Three spin-½ fermions on a ring with a barrier

Three spin-½ fermions (ħ = m = 1) move in the continuum on a ring of circumference 4, with −2 ≤ x ≤ 2, in the potential v(x) = 2χ[−0.25, 0.25], where χ is 1 on its interval and 0 elsewhere. They have the softened dipolar repulsion w(r) = 2/(r² + 0.5625)^(3/2) along the chord r = (4/π)|sin(πΔx/4)|. E is the lowest doublet without flux. What does a flux Φ of half a quantum do?

Bounds, including those on w and one-particle levels, are rounded outwards (lower ones down, upper ones up). Tabulated gaps come from the printed numbers.

The lowest one-particle levels are:
Φ | orbital | free wavenumber | energy to first order in v | certified at least
0 | 1 | 0 | 0 + 0.250 | 0.159
0 | 2, 3 | ±(1/2)π | 1.234 + 0.250 ± 0.225 | 1.256, 1.695
0 | 4, 5 | ±π | 4.935 + 0.250 ± 0.159 | 5.020, 5.380
½ | 1, 2 | ±(1/4)π | 0.308 + 0.250 ± 0.244 | 0.314, 0.690
½ | 3, 4 | ±(3/4)π | 2.776 + 0.250 ± 0.196 | 2.826, 3.247
Dropping w gives E ≥ 2 × 0.159 + 1.256 = 1.574, and w ≥ w(4/π) ≥ 0.619 for each of three pairs raises that to 3.431.

A preliminary trial state gives E ≤ 5.94. Bazley's inequality w ≥ P[P(w + c)⁻¹P]⁻¹P − c holds for any projection P and shift c > 0. If P keeps the orbital products with energy under the cutoff 5.94 + 3c, all others stay at or above 5.94, and a finite matrix gives the bound. Projected singly, the pairs in the orbitals (1,1,2), even or odd under exchange, would trade means for harmonic means:
pair | number | ⟨w⟩ | 1/⟨1/(w + 0.7)⟩ − 0.7
(1,1) even | 1 | 1.989 | 1.422
(1,2) odd | 1.5 | 1.880 − 0.901 ≈ 0.979 | 0.868
(1,2) even | 0.5 | 1.880 + 0.901 ≈ 2.781 | 2.213
First order is about 1.574 + 1.989 + 1.5 × 0.979 + 0.5 × 2.781 ≈ 6.422. The cutoff 8.04 keeps 22 doublets and gives 5.871. The best trial state's main configurations in the first eight orbitals have these uncertified weights.
orbitals | energy | in that matrix's lowest state | in the best trial state
(1,1,2) | 2 × 0.159 + 1.256 = 1.574 | 0.8975 | 0.8879
(2,3,3) | 1.256 + 2 × 1.695 = 4.646 | 0.0397 | 0.0423
(1,2,3) | 0.159 + 1.256 + 1.695 = 3.110 | 0.0366 | 0.0361
(1,2,5) | 0.159 + 1.256 + 5.380 = 6.795 | 0.0114 | 0.0131
(1,3,4) | 0.159 + 1.695 + 5.020 = 6.874 | 0.0110 | 0.0121
(1,1,4) | 2 × 0.159 + 5.020 = 5.338 | 0.0037 | 0.0040
(2,4,4) | 1.256 + 2 × 5.020 = 11.296 | left out | 0.0010
all others | – | 0.0001 | 0.0035

Rayleigh–Ritz gives upper bounds, and gaps are relative to w's effect, 4.37.
c | cutoff | states | lower | upper | gap | time
0.7 | 8.04 | 22 | 5.87 | 5.99 | 2.7% | 50 ms
3 | 14.94 | 56 | 5.927 | 5.946 | 0.43% | 60 ms
7 | 26.94 | 140 | 5.9384 | 5.9395 | 0.025% | 70 ms
15 | 50.94 | 348 | 5.93902 | 5.93914 | 0.0027% | 0.21 s
30 | 95.94 | 958 | 5.939060 | 5.939116 | 0.0013% | 1.3 s
So 5.939060 ≤ E ≤ 5.939116. Even without w, the enclosures of the orbital energies would leave a gap of 3.7×10⁻⁵. The trial state has ⟨Σw⟩ ≈ 3.99 and largest natural occupations 1.863, 0.986, 0.121, 0.016.

The same method encloses the other states.
state | bound without w | main orbitals and weight | lower | upper | minus E
lowest quartet at Φ = 0 | 3.110 | (1,2,3), 99% | 6.521941 | 6.522022 | [0.582825, 0.582962]
lowest doublet at Φ = ½ | 1.318 | (1,1,2), 89% | 5.695652 | 5.695715 | [−0.243464, −0.243345]
lowest quartet at Φ = ½ | 3.830 | (1,2,3), 99% | 7.220461 | 7.220525 | [1.281345, 1.281465]
The flux lowers the ground state by between 0.243345 and 0.243464. The ground state is a doublet at both fluxes.

Other repulsions give:
w | ground state at Φ = 0 | at Φ = ½ | shift
0.2/(r² + 0.5625)^(3/2) | doublet [2.05389, 2.05394] | doublet [1.80093, 1.80099] | [−0.25301, −0.25290]
0.5/(r² + 0.5625)^(3/2) | doublet [2.75044, 2.75050] | doublet [2.50152, 2.50158] | [−0.24898, −0.24886]
1/(r² + 0.5625)^(3/2) | doublet [3.86243, 3.86249] | doublet [3.61801, 3.61808] | [−0.24448, −0.24435]
3/(r² + 0.5625)^(3/2) | doublet [7.86540, 7.86547] | doublet [7.61717, 7.61725] | [−0.24830, −0.24815]